Finite-size gap criteria for a qutrit chain with a matrix-product ground state

On an infinite chain with the states |0⟩, |1⟩, |2⟩, Ω has amplitudes ⋯A(s₁)A(s₂)⋯, where
A(0) = [[1,2], [1,2]]
A(1) = [[2,−2], [−1,1]]
A(2) = [[1,−1], [0,−2]]
In H = Σhᵢ, each h projects 2 adjacent sites on the kernel of their density matrix in Ω. Bound the bulk gap Δ.

All bounds are rounded outwards (lower ones down, upper ones up). The percentage width comes from the printed bounds, as does the factor after “at least”, which is rounded down.

The entries of A(s₁)A(s₂) give the 2-site states that occur in Ω:
(1,1): 3|00⟩ + |02⟩ + 6|11⟩ + 2|12⟩ + 3|21⟩ + |22⟩
(1,2): 6|00⟩ − 5|02⟩ − 6|11⟩ + 2|12⟩ − 3|21⟩ + |22⟩
(2,1): 3|00⟩ + |02⟩ − 3|11⟩ − |12⟩ − 2|20⟩ + 2|21⟩
(2,2): 6|00⟩ − 5|02⟩ + 3|11⟩ − |12⟩ − 4|20⟩ − 2|21⟩ + 4|22⟩
They span 4 of 9 dimensions. Products of length 2 span all 2×2 matrices and 3 sites have exactly 4 zero-energy states. So on any longer stretch those differ only by their end indices, and Ω is the infinite chain's only one. The range of h is the orthogonal complement, spanned by these orthogonal vectors (squared norms in brackets):
φ₁ = |01⟩ (1)
φ₂ = |10⟩ (1)
φ₃ = |02⟩ + |12⟩ − |20⟩ − |21⟩ (4); φ₄ = 2|00⟩ + |02⟩ + |11⟩ − 2|12⟩ + |20⟩ − 2|21⟩ − 3|22⟩ (24); φ₅ = 2|00⟩ + 6|02⟩ − |11⟩ − 3|12⟩ + 6|20⟩ − 3|21⟩ + 9|22⟩ (176)

H² is H plus anticommutators, and only those of overlapping terms can be negative. Projectors obey {h₁,h₂} ≥ −c(h₁ + h₂), where c² is the largest eigenvalue x < 1 of h₁h₂. Its distinct blocks with such an x above 0:
On the 25 states connected to |000⟩ h₁ and h₂ have ranks 13 and 13; x = 0.414
So c ≤ 0.644: H² ≥ (1 − 2c)H has coefficient −0.288 and fails.

Finite-size criteria. Let εₘ be the least nonzero level of m consecutive terms. Here ε₅ ≥ 0.1133, so for weights wⱼ the translates of (Σwⱼhⱼ)² sum to at least ε₅(Σwⱼ)²H/5, by Cauchy–Schwarz. That sum counts the products of terms n apart with weight qₙ = Σwⱼwⱼ₊ₙ. Compared with q₁H², it lacks only products of commuting terms, which are ≥ 0, and h² = h bounds its excess.
Knabe's flat weights: w = (1, 1, 1, 1, 1), q = (5, 4, 3, 2, 1), so 4H² + H ≥ (5²/5)·0.1133H, which is empty unless ε₅ > 1/5.
Gosset and Mozgunov's j(m + 1 − j): w = (5, 8, 9, 8, 5), q = (259, 224, 154, 80, 25), so 224H² + 35H ≥ (35²/5)·0.1133H, which is empty unless ε₅ > 1/7.

The transfer map E(X) = ΣA(s)XA(s)ᵀ is [[6,−3,−3,9], [−1,2,4,4], [−1,4,2,4], [2,1,1,9]] on X₁₁,X₁₂,X₂₁,X₂₂. From (x + 2)(x − 12)(x² − 9x + 4) = 0 its top eigenvalue is λ = 12, with left eigenvector L = diag(1, 3) and right R = [[2,1], [1,2]]. The next in modulus is 8.53, so the correlation length is 2.93.

Upper bound. Superpose, with phases zˣ = e^(ikx), the states in which site x has B in place of A, where B(0) = e₁₁ + 3e₁₂ + e₂₁ + 4e₂₂, B(1) = 0, B(2) = −3e₂₂ in matrix units eᵢⱼ. A term of H feels only the copies with B under it, and each φ contributes:
φ | N = ⟨φ|BA + zAB⟩ | tr(N†LNR)/‖φ‖²
φ₁ | −e₁₁ + e₁₂ − 2e₂₁ + 2e₂₂ | 26
φ₂ | −2ze₁₂ + ze₂₂ | 14
φ₃ | e₁₁ + (−7+z)e₁₂ + (1+2z)e₂₁ − ze₂₂ | 28 − 2 cos k
φ₄ | (9+6z)e₁₁ + (9−6z)e₁₂ + (2+4z)e₂₁ + (−7−4z)e₂₂ | 37 + 9 cos k
φ₅ | (14+6z)e₁₁ + (−26−11z)e₁₂ + (−11−6z)e₂₁ + (−7+z)e₂₂ | 1433/88 + (877/88) cos k
The sum 10673/88 + (1493/88) cos k, over λ²tr(LR) = 1152, is the energy per site: 553/4608 at k = 0. Less their component 127/96 along Ω, copies 0,1,2,3 sites apart overlap by 0.396, 0.251, 599/3072, 0.135, and the Fourier sum of all overlaps is the squared norm per site, 2.224. So Δ ≤ 0.0540. The single mode Σₓe^(ikx)(Oₓ − ⟨O⟩)Ω with O = |1⟩⟨1| and k = 0 gives 0.0754. Optimizing B on 1, 2, 3, 4, 5 sites (8, 24, 72, 216, 648 parameters, 2 s) gives Δ ≤ 0.0492, 0.0483, 0.0477, 0.0473, 0.0470 at k = 0.

The lower bounds from each length follow, but no length makes a finite-size criterion positive. A semidefinite program also finds a γ for which H² − γH splits into positive m-term pieces and positive distant products, so Δ ≥ γ.
m | largest matrix | εₘ ≥ | unknowns in the program | γ | seconds
2 | 25 | 0.3567 | 8 | fails (≈ −0.21) | 0.02
3 | 79 | 0.2315 | 233 | 0.0173 | 0.1
4 | 241 | 0.1550 | 2852 | 0.0250 | 8
5 | 727 | 0.1133 | – | not run | 0.4

So 0.0250 ≤ Δ ≤ 0.0470, a width of 47% of the upper bound. The level ε₅ exceeds Δ by a factor of at least 2.4.

Multiplying A(2) by t and rebuilding h gives these brackets, from γ on 3 terms and B on 4 sites:
t | correlation length | Δ
1/3 | 23.2 | 0.000242 to 0.000906
1/2 | 10.5 | 0.00140 to 0.00431
1 | 2.93 | 0.0173 to 0.0473
2 | 1.23 | 0.0276 to 0.163
3 | 1.17 | 0 to 0.0606